Electrons at fillings 2/9, 2/5 and 5/7 of a Landau level that is 75% n = 1 and 25% n = 0, with Yukawa repulsion

Spin-polarized electrons on the infinite plane are confined to a Landau level that is 75% n = 1 and 25% n = 0, with ν particles per flux quantum. Lengths are in magnetic lengths ℓ, and energies in e²/ℓ. The pair potential is v(r) = exp(−0.5r)/r, with transform v̂(k) = 2π/√(k² + 0.25). The level's form factor is F = 1 − (3/8)x, with x = k². We bound ε, the least interaction energy per particle less the uniform mean field, in this projected model.

Bounds are rounded outwards: lower ones and their terms down, and upper ones (the trial states' energies) up. Gaps and percentages come from the printed numbers.

The guiding centres Rⱼ have a structure factor s = ⟨|Σⱼ exp(ik·Rⱼ)|²⟩/N ≥ 0, averaged over angles and without the mean density's peak. Write x = k² and [f] = ∫s f exp(−x/2) dx. A particle has on average aₘ = 2ν − 2(−1)ᵐ + [Lₘ] ≥ 0 partners of relative angular momentum m, with Laguerre's Lₘ(x). The statistics make aₘ = 0 for even m. Pairs of holes can't be negative in number either, so aₘ ≥ 8 − 4/ν for odd m. With U = (1 − (3/8)x)² v̂/(4π), ε = ε₀ + [U]/2, where ε₀ = −½∫U exp(−x/2) dx = −0.25879, rounded down. Since s ≥ 0, any W ≤ U has [W] ≤ [U]. A certificate is a W whose moment the constraints bound from below. Interval arithmetic proves each inequality for all x > 0.

Those are the pair constraints. For three-fermion operators O, ⟨O†O + OO†⟩ ≥ 0 gives matrix conditions on the same unknowns. T2 is for a pair with odd m and a hole with angular momentum j about it, up to some m + j. Its diagonal is aₘ/4 + [ψ] ≥ 1, where ψ = 2(i!/(i + l)!) xˡ Lᵢ⁽ˡ⁾(x)² exp(−x/2), i = min(m, j) and l = |m − j|. T1 is for three particles, up to some total angular momentum, and starts with 3a₁ + a₃ ≥ 16 − 16/(3ν).

ν = 2/9.
W = (3/16)L₀ + 0.0868L₁ + 0.0757L₂ + 0.014L₃ = 0.364 − 0.2802x + 0.1177x²/2 − 0.014x³/6 ≤ U

x | 0.5 | 1 | 1.9 | 4 | 7.7 | 10 | 15
U | 0.3811 | 0.1747 | 0.0282 | 0.0606 | 0.6318 | 1.181 | 2.739
W | 0.2383 | 0.1403 | 0.0281 | 0.0355 | 0.6304 | 1.114 | 1.527

So [W] = 0.3248 − 0.728ν + 0.0868a₁ + 0.014a₃, and ε ≥ −0.25879 + 0.08151 = −0.17728.

ν = 2/5.
W = 0.1343L₀ + 0.0545L₁ + (1/16)L₂ + 0.0099L₃ = 0.2612 − 0.2092x + 0.0922x²/2 − 0.0099x³/6 ≤ U

x | 0.5 | 1 | 2 | 2.8 | 4 | 7.2 | 10 | 15
U | 0.3811 | 0.1747 | 0.0208 | 0.0007 | 0.0606 | 0.5294 | 1.181 | 2.739
W | 0.1679 | 0.0965 | 0.0140 | 0.0006 | 0.0564 | 0.5289 | 1.129 | 1.927

So [W] = 0.08224 + 0.0248a₁ + 0.0099(3a₁ + a₃ − 8/3), and ε ≥ −0.25879 + 0.04112 = −0.21767.

ν = 5/7.
W = 0.186L₀ + 0.084L₁ + 0.0778L₂ + 0.0159L₃ + 0.0034L₄ + 0.0005L₅ = 0.3676 − 0.3034x + 0.1509x²/2 − 0.0345x³/6 + 0.0059x⁴/24 − 0.0005x⁵/120 ≤ U

x | 0.5 | 1 | 2.2 | 4 | 7.8 | 10 | 15 | 20.1
U | 0.3811 | 0.1747 | 0.0098 | 0.0606 | 0.6530 | 1.181 | 2.739 | 4.737
W | 0.2341 | 0.1341 | 0.0096 | 0.0519 | 0.6524 | 1.170 | 2.668 | 4.514

So [W] ≥ 0.04941 + 0.084(a₁ − 12/5) + 0.0159(a₃ − 12/5) + 0.0005(a₅ − 12/5), and ε ≥ −0.25879 + 0.02470 = −0.23409.

Upper bounds come from Hartree–Fock states. Uniform occupation gives νε₀, and each density wave adds its direct energy less its exchange. Laughlin's 1/p state has aₘ = 0 for m < p, so its energy is at most the largest that the constraints then allow. Two crystals that converged poorly are left out.

State | ν = 2/9 | ν = 2/5 | ν = 5/7
uniform occupation | −0.0575 | −0.1035 | −0.1848
stripes | −0.1309 (period 4.7) | −0.1731 (period 4.3) | −0.2149 (period 4.5)
triangular Wigner crystal | −0.1548 | −0.1843 | −0.2234 (of holes)
Laughlin fluid | −0.0326 (1/3 with quasiholes) | – | –
triangular crystal of 2-particle bubbles | – | −0.1699 | −0.2070 (of holes)
triangular crystal of 3-particle bubbles | – | −0.1446 | –
domains of Laughlin's 1/3 and 2/3 | – | −0.1184 | –

Optimized lower bounds follow, first from the pair constraints up to a given m, and last with one group of them left out.

Constraints | ν = 2/9 | ν = 2/5 | ν = 5/7 | Time
s ≥ 0 alone | −0.2588 | −0.2588 | −0.2588 | –
m ≤ 1 | −0.2585 | −0.2588 | −0.2588 | 0.03 s
m ≤ 3 | −0.1771 | −0.2257 | −0.2347 | 0.04 s
m ≤ 5 | −0.1703 | −0.2212 | −0.2340 | 0.05 s
m ≤ 7 | −0.1699 | −0.2212 | −0.2338 | 0.05 s
m ≤ 11 | −0.1696 | −0.2197 | −0.2336 | 0.07 s
m ≤ 15 | −0.1695 | −0.2197 | −0.2335 | 0.1 s
m ≤ 19 | −0.1693 | −0.2197 | −0.2335 | 0.1 s
pairs and T1 to 15 | −0.1693 | −0.2157 | −0.2335 | 0.3 s
pairs and T2 to 4 | −0.1693 | −0.2197 | −0.2335 | 0.2 s
pairs and T2 to 10 | −0.1686 | −0.2086 | −0.2309 | 0.7 s
pairs and T1 to 15 and T2 to 16 | −0.1666 | −0.2078 | −0.2302 | 1.2 s
m ≤ 19 without the statistics' zeros | −0.1696 | −0.2253 | −0.2338 | –
m ≤ 19 without aₘ ≥ 0 | −0.2123 | −0.2229 | −0.2335 | –
m ≤ 19 without hole pairs | – | – | −0.2417 | –

With gaps relative to the best trial state's gain over uniform occupation:
At ν = 2/9, −0.1666 ≤ ε ≤ −0.1548 (12%); T1 and T2 close 19% of the gap that pairs leave.
At ν = 2/5, −0.2078 ≤ ε ≤ −0.1843 (29%); T1 and T2 close 34% of the gap that pairs leave.
At ν = 5/7, −0.2302 ≤ ε ≤ −0.2234 (18%); T1 and T2 close 33% of the gap that pairs leave.

The first amplitudes at the relaxations' optima are uncertified, and 0 means under 0.0005.

m | 1 | 3 | 5 | 7
pseudopotential Vₘ | 0.198 | 0.0788 | 0.0344 | 0.0189
ν = 2/9: aₘ with pair constraints | 0 | 0 | 0 | 3.39
with T1 and T2 | 0 | 0 | 1.12 | 1.01
in the best trial state | 0.03 | 0.31 | 1.03 | 1.64
ν = 2/5: aₘ with pair constraints | 0 | 2.04 | 4.33 | 0.10
with T1 and T2 | 0.12 | 2.63 | 2.15 | 1.15
in the best trial state | 0.58 | 2.01 | 2.11 | 1.28
ν = 5/7: aₘ with pair constraints | 2.40 | 2.40 | 3.49 | 3.83
with T1 and T2 | 2.40 | 2.61 | 3.44 | 2.87
in the best trial state | 2.45 | 2.76 | 3.12 | 3.10